Two-orbital bosons with pair exchange on the zigzag chain at filling 1/2

Each site of the infinite zigzag chain (short bonds join i to i + 1, and long bonds i to i + 2) holds any number of bosons a and b, with n = n_a + n_b. A site has 2 short bonds and 2 long bonds.
H = −Σ_short K_ij − ¼ Σ_long K_ij + Σ u_i, with K_ij = a_i†a_j + b_i†b_j + h.c. and u = 1.8n(n − 1) − 0.3(a†² + b†²)(a² + b²).
Bound e, the lowest energy per site at mean density ⟨n⟩ = 1/2.

Bounds and percentage ranges are rounded outwards (lower ends down, upper ends up). Gaps and other percentages come from the printed numbers.

Anderson's bound writes H as a sum of overlapping cluster Hamiltonians h, each at least its lowest level. A chemical potential handles the density: replacing u by v = u + 1.5n shifts e by 0.75. Each h conserves N = Σ n, so small N can be diagonalized (levels at or near the minimum are rounded down, to certified floors). For the tail of large N, h is bounded by a sum of one-site floors, since ±K_ij ≤ n_i + n_j, and (a†² + b†²)(a² + b²) ≤ n² gives u ≥ −1.8n + (3/2)n².
A short bond has h = −K₁₂ + 0.4(v₁ + v₂). On |b, b⟩, |a, b⟩, |a, a⟩, |b², 0⟩, |ab, 0⟩, |a², 0⟩ (symmetrized) it is [1.2, 0, 0, −2, 0, 0; 0, 1.2, 0, 0, −2, 0; 0, 0, 1.2, 0, 0, −2; −2, 0, 0, 2.4, 0, −0.24; 0, −2, 0, 0, 2.64, 0; 0, 0, −2, −0.24, 0, 2.4]. For N = 0…2 the lowest levels are 0, −0.4001, −0.377. For whole n the floor is 0.6n² − 1.12n ≥ 0.7n − 1.24 on each end, so h ≥ 0.7N − 2.48, which is at least −0.38 from N = 3 on.
A long bond has 1/4 times the h of a short bond.
So e ≥ −0.75 − 0.4001 − 0.1001 ≥ −1.251.

For the star of bonds around a site, let h be 0.55u + 0.85n at the centre, plus the mean of 0.34u + 0.69n − K over its 2 short neighbours, plus the mean of 0.11u + 0.12n − 0.25K over its 2 long neighbours. For N = 0…5 the lowest levels are 0, −0.196, −0.2733, −0.272, −0.227, −0.116, and none is below 0.043 from there to N = 9. For whole n the floor is 0.825n² − 1.39n ≥ 0.3n − 0.865 on the centre, 0.255n² − 0.461n ≥ 0.3n − 0.506 on each of 2 tips and 0.0825n² − 0.164n ≥ 0.3n − 0.6495 on each of 2 tips, so h ≥ 0.3N − 3.176, which is at least −0.176 from N = 10 on. The stars add up to H with u replaced by u + 1.66n, so e ≥ −0.83 − 0.2733 ≥ −1.104.

Trial states bound e from above. The best Gutzwiller product of one-site states that was found has probabilities P(0), P(1), … ≈ 0.556, 0.391, 0.051, 0.002, <0.001, … with a condensate amplitude of 0.68. From its unrounded amplitudes, on-site energy 0.168 and hopping −1.17 give e ≤ −1.002. Products of clusters of 2 sites, holding 1/2 of the short bonds, give −1.012. Matrix-product states of bond dimension 2, 4 and 8 give −1.045, −1.051 and −1.054.

In the table, a cluster's bonds first have equal weights within a class, each with its share of its ends. Then each u, n and bond gets its own weight. The chemical potential is optimized for every entry. Sectors up to the listed N are certified one by one, on symmetric states, which hold the lowest level by Perron–Frobenius. A star's rim is the bonds among its tips. Gaps from the reweighted bounds to −1.054 are relative to T = 1.18, the size of the hopping energy in the matrix-product state.
clusters | sites | N ≤ | states in the largest sector | e ≥ (equal) | e ≥ (reweighted) | gap | seconds
bonds | 2, 2 | 18 | 670 | −1.251 | −1.251 | 17% | 0.6
pairs of adjacent bonds of one class | 3, 3 | 5 | 136 | −1.146 | −1.145 | 7.7% | 0.2
triangles | 3 | 5 | 136 | −1.143 | −1.143 | 7.5% | 0.08
two triangles on one bond | 4 | 6 | 868 | −1.136 | −1.135 | 6.9% | 0.2
stars | 5 | 9 | 14516 | −1.110 | −1.103 | 4.2% | 2
stars with their rims | 5 | 8 | 12246 | −1.099 | −1.097 | 3.6% | 3
6 consecutive sites | 6 | 11 | 352716 | −1.096 | −1.090 | 3.1% | 130

Once averaged over the lattice's symmetries, a state has the same ⟨n⟩, ⟨u⟩ and ⟨K⟩ throughout each class, and reweighting exploits that. The optimum of the equally weighted 6 consecutive sites has these uncertified averages:
part | averages | its best share of the class's u or K
α: 2 sites of degree 2 | ⟨n⟩ = 0.50, ⟨u⟩ = 0.087 | 0.07
β: 2 sites of degree 3 | ⟨n⟩ = 0.51, ⟨u⟩ = 0.106 | 0.29
γ: 2 sites of degree 4 | ⟨n⟩ = 0.49, ⟨u⟩ = 0.113 | 0.64
2 short bonds α–β | ⟨K⟩ = 0.98 | 0.13
2 long bonds α–γ | ⟨K⟩ = 0.94 | 0.54
2 short bonds β–γ | ⟨K⟩ = 0.96 | 0.49
2 long bonds β–γ | ⟨K⟩ = 0.92 | 0.46
1 short bond γ–γ | ⟨K⟩ = 0.95 | 0.38
After reweighting, ⟨u⟩ = 0.111 on sites, ⟨K⟩ = 0.96 on short bonds and ⟨K⟩ = 0.94 on long bonds. Leaving the weights of n, of u or of the bonds unoptimized gives −1.093, −1.094 or −1.095. With all weights free, also making equivalent sites agree on every P(n) up to n = 4 adds nothing visible. At the reweighted optimum (−1.090) the 6-site cluster has N = 3, and P(n) ≈ 0.541, 0.419, 0.040, <0.001, … on a site of degree 4, against 0.544, 0.413, 0.042, 0.001, <0.001, … in the matrix-product state. Thus −1.090 ≤ e ≤ −1.054, and the Gutzwiller bound is too high by 4.4% to 7.5% of T.

With the hopping scaled by s, using reweighted stars with their rims:
s | e ≥ | Gutzwiller e ≤
1/4 | −0.233 | −0.191
1/2 | −0.507 | −0.438
3/4 | −0.798 | −0.713
5/4 | −1.400 | −1.297
3/2 | −1.706 | −1.597
2 | −2.321 | −2.204
As e is concave in s, the true hopping energy at s = 1 is at least (−2.321 + 1.054)/1 = −1.267 and at most (−1.054 + 0.233)/0.75 < −1.094.